A lower bound from overlapping impurity models for an 11-site piece of the triangular lattice in the attractive Hubbard model

The sites, with one orbital each, lie on a triangular grid:

   1
 2   3   4   5
       6   7   8   9
    10          11

The 16 nearest-neighbour bonds are 1–2–3–4–5, 6–7–8–9, 1–3, 3–6, 4–6, 4–7, 5–7, 5–8, 6–10, 8–11 and 9–11. The Hamiltonian is H = −t Σ hᵢⱼ + U Σ nᵢ↑nᵢ↓, where hᵢⱼ = Σσ (c†ᵢσ cⱼσ + h.c.) hops along a bond. Here t = 1 and U = −3, so energies are in units of t.

We bound E₀, the lowest energy of this finite lattice model with 11 electrons, by writing H as small impurity models plus free electrons.

Bounds are rounded outwards (lower ones down, upper ones up, after a tiny safety margin that can shift even round values). Gaps and their percentages come from the printed numbers.

The one-electron levels are −3.396, −2.309, −1.593, −0.779, 0.111, 0.747, 1 (twice), 1.292, 1.816 and 2.111, so 11 free electrons leave an open shell, with one in the orbital at 0.747. The best determinant found gives −24.016 and a Lanczos vector of spin 1/2 over 213,444 determinants gives E₀ ≤ −25.158. The difference, 1.142, serves as the correlation energy.

Let P be the spin-summed density matrix of free electrons at a temperature τ. For τ = 1, the best of seven tried for single sites, the chemical potential is 0.18 and the occupations, each rounded from its full value, are 1.95, 1.85, 1.71, 1.45, 1.03, 0.72, 0.61 (×2), 0.49, 0.33 and 0.25. In P, site i is tied to just one other orbital, its bath fᵢ ∝ Σ Pᵢⱼcⱼ over j ≠ i. Since −3n↑n↓ = −1.5(n − 1)² − 1.5(n − 1), we take from H, for each site, the two-orbital piece −1.5(nᵢ − 1)² − vΣσ(c†ᵢσfᵢσ + h.c.) + a(nᵢ − 1) + b(Σσ f†ᵢσfᵢσ − 1), with fᵢ normalized. What remains has no interaction, and the lowest energies of all the parts add up to a lower bound, although the fᵢ overlap. A piece's lowest energy is taken over all electron numbers. Below, fᵢ is row i of 100P, rounded and without its smallest entries, for the first of the equivalent sites; v, a and b are tuned; and the slack is the piece's mean in the symmetry-averaged trial state less its bound.

sites | fᵢ ∝ | v | a | b | energy ≥ | slack
1, 2 | 40c₂ + 36c₃ − 4c₄ − 4c₆ − 3c₇ − 2c₁₀ | 0.56 | −0.28 | −0.31 | −2.0991 | 0.084
3 | 36c₁ + 36c₂ + 32c₄ + 32c₆ − 5c₅ − 5c₇ − 4c₈ − 2c₁₀ | 0.67 | −0.34 | −0.47 | −2.3101 | 0.167
4 | 32c₃ + 32c₅ + 32c₆ + 30c₇ − 5c₈ − 4c₁ − 4c₂ − 4c₁₀ − 3c₉ − 3c₁₁ | 0.66 | −0.33 | −0.44 | −2.2798 | 0.221
5 | 34c₇ + 34c₈ + 32c₄ − 7c₆ − 5c₃ − 4c₉ − 4c₁₀ − 4c₁₁ | 0.62 | −0.34 | −0.36 | −2.2001 | 0.191
6 | 40c₁₀ + 32c₃ + 32c₄ + 30c₇ − 7c₅ − 5c₈ − 4c₁ − 4c₂ | 0.7 | −0.38 | −0.45 | −2.3426 | 0.163
7 | 34c₅ + 32c₈ + 30c₄ + 30c₆ − 5c₃ − 4c₉ − 4c₁₁ − 3c₁ − 3c₂ − 2c₁₀ | 0.65 | −0.32 | −0.44 | −2.2650 | 0.312
8 | 36c₉ + 36c₁₁ + 34c₅ + 32c₇ − 5c₄ − 5c₆ − 4c₃ | 0.71 | −0.36 | −0.53 | −2.3901 | 0.176
9, 11 | 40c₁₁ + 36c₈ − 4c₅ − 4c₇ − 3c₄ | 0.56 | −0.29 | −0.31 | −2.1001 | 0.088
10 | 40c₆ − 4c₄ − 4c₅ − 2c₁ − 2c₂ − 2c₃ − 2c₇ | 0.42 | −0.37 | −0.11 | −1.9918 | 0.050

The 11 pieces add up to at least −24.1779. H's one-body matrix less theirs has eigenvalues e = −0.127, 0.425, 0.520, 0.622, 0.623, 0.627, 0.630, 0.632, 0.912, 1.240 and 1.518, and the remainder is Σ e(n − 1) over those orbitals. With 11 electrons Σ e(n − 1) is at least −2.869, so E₀ ≥ −2.869 − 24.1779 = −27.0469. The 11 pieces' slacks add up to 1.624, which is 86% of the 1.8889 between this and the upper bound.

With P unrounded, τ sets how far the baths reach. A piece can also be a bond with its baths (orthogonalized to it and each other), any one-body terms and tuned shares of U. Each bound is found and verified in about 0.2 s for sites and 1.5 s for bonds, and gaps are shares of the correlation energy.

τ | neighbours' share of Σ Pᵢⱼ², i ≠ j | E₀ ≥ from 11 sites | gap | E₀ ≥ from 16 bonds | gap
0.1 | 85% | −28.006 | 249% | −26.362 | 105%
0.2 | 86% | −27.919 | 242% | −26.358 | 105%
0.3 | 89% | −27.649 | 218% | −26.363 | 106%
0.5 | 93% | −27.186 | 178% | −26.343 | 104%
0.7 | 96% | −27.015 | 163% | −26.307 | 101%
1 | 98% | −26.984 | 160% | −26.280 | 98%
2 | 99.7% | −27.029 | 164% | −26.345 | 104%

Without baths, the bounds and gaps are −31.686 (572%) for sites, −29.962 (421%) for bonds, −27.986 (248%) for triples and −27.066 (167%) for connected sets of four. At best, −26.280 ≤ E₀ ≤ −25.158. At other U, the best of those temperatures give:

U | best determinant | E₀ ≤ | τ | E₀ ≥ from sites | gap | τ | E₀ ≥ from bonds | gap
−0.5 | −16.6057 | −16.6425 | 0.2 | −16.9287 | 778% | 0.1 | −16.7629 | 327%
−1 | −18.043 | −18.187 | 0.5 | −18.805 | 429% | 0.1 | −18.473 | 199%
−2 | −20.972 | −21.523 | 0.7 | −22.759 | 224% | 0.1 | −22.233 | 129%
−4 | −27.446 | −29.054 | 2 | −31.431 | 148% | 1 | −30.544 | 93%
−8 | −44.818 | −46.521 | 2 | −50.543 | 236% | 2 | −49.348 | 166%